Boundary terms in a cluster bound for the t–J model on the pyrochlore lattice at n = 1/4

Spin-½ electrons move on an infinite three-dimensional lattice with sites A, B, C and D in each cell, and the operators c are projected so that no site is doubly occupied. Each cell's bonds, with the far end's cell offset in brackets, are A–B, A–C, A–D, B–C, B–D, C–D, B–A(1,0,0), C–A(0,1,0), D–A(0,0,1), B–D(1,0,−1), B–C(1,−1,0), C–D(0,1,−1). Each site has six bonds.

  H = Σ_bonds [−t T_ij + J(S_i·S_j − (1/4) n_i n_j)],

with T_ij = Σ_σ (c†_iσ c_jσ + h.c.), n_i = n_i↑ + n_i↓ and S_i the spin at i. Here t = −1 and J = 0.5. There are n = 1/4 electrons per site, or 1 per cell, and e is the ground-state energy per site.

Take the cluster A001 B001 C001 D001 D010 A011, with sites numbered 1 to 6 in that order. Sites are named by position, so B100 is site B of cell (1,0,0). Which equalities between the means of equivalent operators raise its lower bound on e most, once the weights of H's own terms are optimized?

Bounds are rounded outwards (lower ones down, upper ones up), and a tiny safety margin can shift even round values. Gaps and percentages come from the printed numbers.

Averaging a ground state over the lattice's symmetries keeps its energy and gives equivalent terms equal means. All sites are equivalent. So if a cluster operator h has the same total coefficient, for each type of term, as one cell of H − μ Σ n_i, then 4e − μ = ⟨h⟩, which is at least the lowest level λ of h over all sectors of particle number and Sᶻ. Each bound has its own best μ, and a cluster's means refer to a mixture of the lowest states of h with the right density. The cluster has the bonds 12 13 14 23 24 34 35 36 56. Equal weights give
  h = (4/3)(T_12 + T_13 + T_14 + T_23 + T_24 + T_34 + T_35 + T_36 + T_56) + (2/3)(S_1·S_2 + S_1·S_3 + S_1·S_4 + S_2·S_3 + S_2·S_4 + S_3·S_4 + S_3·S_5 + S_3·S_6 + S_5·S_6) − (1/6)(n_1 n_2 + n_1 n_3 + n_1 n_4 + n_2 n_3 + n_2 n_4 + n_3 n_4 + n_3 n_5 + n_3 n_6 + n_5 n_6) − μ[(2/3)(n_1 + n_2 + n_3 + n_4 + n_5 + n_6)],
and e ≥ −0.75066 at μ ≈ −2.60. The largest sector has 90 states. Some of the means that should agree are (uncertified)
  T_12 −0.116, T_13 −0.318, T_14 −0.116, T_23 −0.318, T_35 −0.449, T_56 0.165;
  S_1·S_2 −0.036, S_1·S_3 −0.072, S_1·S_4 −0.036, S_2·S_3 −0.072, S_3·S_5 0.000, S_5·S_6 0.000;
  n_1 n_2 0.049, n_1 n_3 0.095, n_1 n_4 0.049, n_2 n_3 0.095, n_3 n_5 0.000, n_5 n_6 0.000;
  n_1 0.240, n_2 0.240, n_3 0.614, n_5 0.082.
The optimized weights, at μ = −2.38, round to
  h = 5.86(T_12 + T_14 + T_24)/3 + 5.87(T_13 + T_23 + T_34)/3 + 0.25(T_35 + T_36)/2 + 0.02 T_56 + 0.03(S_1·S_2 + S_1·S_4 + S_2·S_4)/3 + 3.4(S_1·S_3 + S_2·S_3 + S_3·S_4)/3 + 2.65(S_3·S_5 + S_3·S_6)/2 − 0.08 S_5·S_6 − 1.55(n_1 n_2 + n_1 n_4 + n_2 n_4)/3 − 0.55(n_1 n_3 + n_2 n_3 + n_3 n_4)/3 + 0.59(n_3 n_5 + n_3 n_6)/2 + 0.01 n_5 n_6 + 6.64(n_1 + n_2 + n_4)/3 + 2.85 n_3 + 0.03(n_5 + n_6)/2.
With 0, 1, 2, … electrons the lowest levels are about 0.000, −0.005, 0.0004, −0.004, 0.0003, 0.10, 5.89. The proved minimum gives e ≥ [−0.00501 − 2.38]/4 ≥ −0.59626. A separate certificate, not shown, has less rounded coefficients, and its own minimum over all particle numbers gives −0.59509.

Upper bounds come from trial states. Uncorrelated sites, filled at random, have energy −3/128. A Fermi sea with one fixed spin direction on each site (hardly any net spin) gives e ≤ −0.51521. Separate rods holding 17/24 of the bonds, in matrix-product states of bond dimension 50, give e ≤ −0.50051. A gap is the distance from a lower bound to −0.51521, relative to the energy −3/128 + 0.51521 ≈ 0.49177 gained over the uncorrelated sites.

If operators F and G are equivalent in the lattice, a multiple of F − G may be added to h, and the best one forces ⟨F⟩ = ⟨G⟩. Below, operators are averaged over the permutations generated by (1 4)(5 6). We write S_ij = ½ c†_i σ c_j + h.c. (σ being the Pauli matrices). For the five types of operator whose means disagree most, among simple ones on up to three orbitals, imposing just the most violated relation gives
  n_5 T_24 − n_1 T_56, with mean 0.037: e ≥ −0.59509;
  n_5 T_12 − n_2 T_56, with mean 0.037: e ≥ −0.59509;
  n_1 T_24 − n_3 T_56, with mean 0.037: e ≥ −0.59505;
  S_3·S_56 − S_5·S_36, with mean 0.024: e ≥ −0.59507;
  n_1 n_2 n_5 − n_2 n_5 n_6, with mean 0.014: e ≥ −0.59506.
Each step below makes such trials and keeps the best, reoptimizing all coefficients. An arrow is a translation, and ~ another symmetry.
step | F | G | their sites | ⟨F⟩, ⟨G⟩ before | both after | lower bound | its rise as a share of the starting gap
1 | n_1 T_24 | n_3 T_56 | A001 B001 D001 ~ C001 D010 A011 | −0.079, −0.116 | −0.080 | −0.59505 | 0.1%
2 | S_1·S_24 | S_3·S_56 | A001 B001 D001 ~ C001 D010 A011 | 0.044, 0.034 | 0.044 | −0.59436 | 0.9%
3 | n_2 S_5·S_6 | n_5 S_1·S_2 | B001 D010 A011 ~ D010 A001 B001 | 0.001, −0.011 | −0.003 | −0.59433 | 0.04%
4 | n_1 n_2 n_6 | n_1 n_5 n_6 | A001 B001 A011 ~ A001 D010 A011 | 0.029, 0.010 | 0.020 | −0.59410 | 0.3%
5 | n_5 T_12 | n_2 T_56 | D010 A001 B001 ~ B001 D010 A011 | −0.044, −0.071 | −0.065 | −0.59385 | 0.3%
6 | n_5 T_14 | n_1 T_56 | D010 A001 D001 ~ A001 D010 A011 | −0.041, −0.069 | −0.064 | −0.59375 | 0.1%
7 | S_5·S_12 | S_2·S_56 | D010 A001 B001 ~ B001 D010 A011 | −0.007, −0.024 | −0.013 | −0.59356 | 0.2%
8 | S_5·S_24 | S_1·S_56 | D010 B001 D001 ~ A001 D010 A011 | −0.005, −0.016 | −0.016 | −0.59330 | 0.3%
9 | n_5 T_26 | n_2 T_15 | D010 B001 A011 ~ B001 A001 D010 | 0.026, 0.009 | 0.017 | −0.59324 | 0.1%

At step 2 the largest mismatch, 0.018 between n_5 T_12 and n_2 T_56, would have gained almost nothing, against 0.00069 for the one kept.

Optimizing the weights of H's terms imposes 18 relations and gives −0.59509. Whole families add to that:
family | more relations | lower bound | share of that gap closed
+ n_k S_i·S_j | 22 | −0.59153 | 4.5%
+ S_k·S_ij | 22 | −0.59310 | 2.5%
+ n_k T_ij | 22 | −0.59419 | 1.1%
+ n_k n_i n_j | 7 | −0.59428 | 1.0%
+ the families on up to two orbitals together | 3 | −0.59509 | 0%
+ the families on up to three orbitals together | 76 | −0.58685 | 10%
The single families' largest mismatches at the optimized weights are n_1 S_5·S_6 −0.006 against n_5 S_1·S_4 −0.010; S_3·S_56 0.056 against S_5·S_36 0.032; n_5 T_14 −0.060 against n_1 T_56 −0.097; n_1 n_2 n_5 0.027 against n_2 n_5 n_6 0.013.
The families T_ij, n_i n_j and S_i·S_j, with three relations in all, gain next to nothing alone and have no row. The last row took 3 s from a warm start, and the nine chosen relations reach 22% of its gain over their starting point.

The gap 0.07164 of the best bound splits among the terms of H by the difference of their uncertified means:
term | coefficient per site | mean in the bound | in the best trial state | part of the gap
T_ij | 3 | −0.16598 | −0.16653 | −0.0017
S_i·S_j | 1.5 | −0.04016 | 0.00173 | 0.0628
n_i n_j | −0.375 | 0.07647 | 0.04859 | 0.0105

Result: −0.58685 ≤ e ≤ −0.51521, a gap of 15%. The lower bound comes from adding the families on up to three orbitals together, by a separate certificate that is not shown.